Handy–Bessis bounds for the potential x⁴ + 6x on x > 0

A particle is held in x > 0 by a hard wall, where ψ = 0. It has H = ½p² + V, with V = x⁴ + 6x and ħ = m = 1. Bound the lowest level, E₀.

Bounds, including derived ones, are rounded outwards (lower ones down, upper ones up). Widths come from the printed numbers.

The lowest state has no node, so μₜ = ∫xᵗψ dx are the moments of a positive measure. For a test function h, (H − E)h = R with
  R = −0.5h″ + (x⁴ + 6x − E)h.
At E = E₀, ∫Rψ dx = −σh(0), where σ = 0.5|ψ′| at x = 0. Taking h = xᵗ gives
  μₜ₊₄ + 6μₜ₊₁ − Eμₜ − 0.5t(t − 1)μₜ₋₂ + σδₜ₀ = 0
With μ₀ = 1, in terms of E, μ₁, μ₂, μ₃ and μ₄,
  σ = E − 6μ₁ − μ₄
  μ₅ = Eμ₁ − 6μ₂
  μ₆ = 1 + Eμ₂ − 6μ₃
  μ₇ = 3μ₁ + Eμ₃ − 6μ₄

Their Hankel matrix must be positive, also when weighted by x. For instance,
  μ₃μ₅ − μ₄² = Eμ₁μ₃ − 6μ₂μ₃ − μ₄² ≥ 0
  μ₄μ₆ − μ₅² = μ₄ − E²μ₁² + 12Eμ₁μ₂ − 36μ₂² + Eμ₂μ₄ − 6μ₃μ₄ ≥ 0
Where that fails, some h has R > 0 and is not negative at a wall, which the integral above forbids at E₀. At E = 5.4,
  h = x⁴ + 20x³ − 60x² + 47x + 0.7
  h″ = 12x² + 120x − 120
  R = x⁸ + 20x⁷ − 60x⁶ + 53x⁵ + 115.3x⁴ − 468x³ + 600x² − 309.6x + 56.22
R is positive for x > 0, with minimum 0.95 at x ≈ 0.477. As h > 0 too, the local energy E + R/h exceeds E, and E₀ > 5.4 (Barta).
At E = 7.3,
  h = x⁶ + 1000x⁵ − 4000x⁴ + 4700x³ − 200x² − 1730x + 4
  h″ = 30x⁴ + 20000x³ − 48000x² + 28200x − 400
  R = x¹⁰ + 1000x⁹ − 4000x⁸ + 4706x⁷ + 5792.7x⁶ − 33030x⁵ + 57389x⁴ − 45510x³ + 15080x² − 1447x + 170.8
R is positive for x > 0, with minimum 15 at x ≈ 0.798. Here h(0) = 4, and h changes sign at x ≈ 0.00231 and 1.25. Kept only where h < 0, so that hR < 0, the test function is a trial state of energy below E, so E₀ < 7.3.
The table has the best bounds found as more moments are used, each with an exactly checked h. Diagonalization guides the search for E. The interval's width is relative to the first excitation energy, E₁ − E₀ ≈ 6.53.

moments up to | matrix size | E₀ | width | seconds
x⁴ | 3 | ≥ −0.1 | — | 0.02
x⁶ | 4 | ≥ −0.1 | — | 0.03
x⁸ | 5 | ≥ 5.7 | — | 0.04
x¹⁰ | 6 | [6.43, 7.2] | 0.12 | 0.04
x¹² | 7 | [6.44, 6.563] | 0.019 | 0.05
x¹⁴ | 8 | [6.5422, 6.5461] | 6.0×10⁻⁴ | 0.07
x¹⁶ | 9 | [6.54305, 6.54353] | 7.4×10⁻⁵ | 0.08
x²⁰ | 11 | [6.543185, 6.5432063] | 3.3×10⁻⁶ | 0.1
x²⁴ | 13 | [6.54320207, 6.54320229] | 3.4×10⁻⁸ | 0.2

With moments up to x¹⁰: without the matrix weighted by x, only E₀ ≥ 4.7 is found. Any positive factor may multiply both the measure and the test function, which changes the recursion. With moments up to x¹⁰, and factors scaled to the diagonalized state's size:

factor | E₀ | width
exp(−x) | [6.25, 6.64] | 0.060
exp(−3x) | [6.518, 6.77] | 0.039
exp(−6x) | [6.41, 6.80] | 0.060
exp(−0.7x²) | [6.537, 6.585] | 0.0074
exp(−2x²) | [6.537, 6.569] | 0.0049
exp(−4x²) | [−121.9, 7.3] | 20

With the factor exp(−2x²),
  R = −0.5h″ + 4xh′ + (x⁴ − 8x² + 6x + 2 − E)h
  μₜ₊₄ − 8μₜ₊₂ + 6μₜ₊₁ + [2(2t + 1) − E]μₜ − 0.5t(t − 1)μₜ₋₂ + σδₜ₀ = 0
At E = 6.527,
  h = x⁴ + x³ − 0.57x² + 4.62x + 0.001
  h′ = 4x³ + 3x² − 1.14x + 4.62
  h″ = 12x² + 6x − 1.14
  R = x⁸ + x⁷ − 8.57x⁶ + 2.62x⁵ + 22.034x⁴ − 32.907x³ + 19.73239x² − 5.42874x + 0.565473
R is positive for x > 0, with minimum 0.0012 at x ≈ 0.341. Also h > 0, so E₀ > 6.527.
At E = 6.58,
  h = x⁶ + 20x⁵ − 70x⁴ + 13x³ − x² − 116.5x + 0.02
  h′ = 6x⁵ + 100x⁴ − 280x³ + 39x² − 2x − 116.5
  h″ = 30x⁴ + 400x³ − 840x² + 78x − 2
  R = x¹⁰ + 20x⁹ − 78x⁸ − 141x⁷ + 698.42x⁶ − 332.1x⁵ − 728.38x⁴ + 822.46x³ − 282.58x² + 28.69x + 0.9084
R is positive for x > 0, with minimum 0.044 at x ≈ 0.316. Here h(0) = 0.02, and h changes sign at x ≈ 1.72×10⁻⁴ and 3.04, so E₀ < 6.58.

moments up to | E₀ with this factor | width | seconds
x⁴ | ≥ −2.7 | — | 0.03
x⁶ | ≥ 1.5 | — | 0.03
x⁸ | [6.531, 6.95] | 0.064 | 0.05
x¹⁰ | [6.537, 6.569] | 0.0049 | 0.05
x¹² | [6.54280, 6.5439] | 1.7×10⁻⁴ | 0.06
x¹⁴ | [6.543160, 6.54328] | 1.8×10⁻⁵ | 0.07
x¹⁶ | [6.5432013, 6.5432064] | 7.8×10⁻⁷ | 0.09
x²⁰ | [6.54320219, 6.54320225] | 9.2×10⁻⁹ | 0.1

Let E* be the lowest level for V = x⁴ + 3x. With test functions exp(−2x²) h,
  R = −0.5h″ + 4xh′ + (x⁴ − 8x² + 3x + 2 − E)h
  μₜ₊₄ − 8μₜ₊₂ + 3μₜ₊₁ + [2(2t + 1) − E]μₜ − 0.5t(t − 1)μₜ₋₂ + σδₜ₀ = 0
  σ = −2 + E − 3μ₁ + 8μ₂ − μ₄
  μ₅ = −6μ₁ + Eμ₁ − 3μ₂ + 8μ₃
  μ₆ = 1 − 10μ₂ + Eμ₂ − 3μ₃ + 8μ₄
At E = 4.2,
  h = x⁴ − 0.1x² + 1.2x + 0.005
  h′ = 4x³ − 0.2x + 1.2
  h″ = 12x² − 0.2
  R = x⁸ − 8.1x⁶ + 4.2x⁵ + 14.605x⁴ − 9.9x³ − 3.02x² + 2.175x + 0.089
R is positive for x > 0, with minimum 0.021 at x ≈ 0.631. Also h > 0, so E* > 4.2.
At E = 4.68,
  h = x⁶ − 3x⁵ + x⁴ − 3x³ − 0.1x² − 4.5x + 0.001
  h′ = 6x⁵ − 15x⁴ + 4x³ − 9x² − 0.2x − 4.5
  h″ = 30x⁴ − 60x³ + 12x² − 18x − 0.2
  R = x¹⁰ − 3x⁹ − 7x⁸ + 24x⁷ + 4.22x⁶ − 29.46x⁵ − 9.879x⁴ + 37.74x³ − 20.04x² + 3.063x + 0.09732
R is positive for x > 0, with minimum 0.011 at x ≈ 0.769. Here h(0) = 0.001, and h changes sign at x ≈ 2.22×10⁻⁴ and 3.05, so E* < 4.68.
Moments up to x²⁰ put E* in [4.59633158, 4.59633180], and E* − E₀ in [−1.94687067, −1.94687039].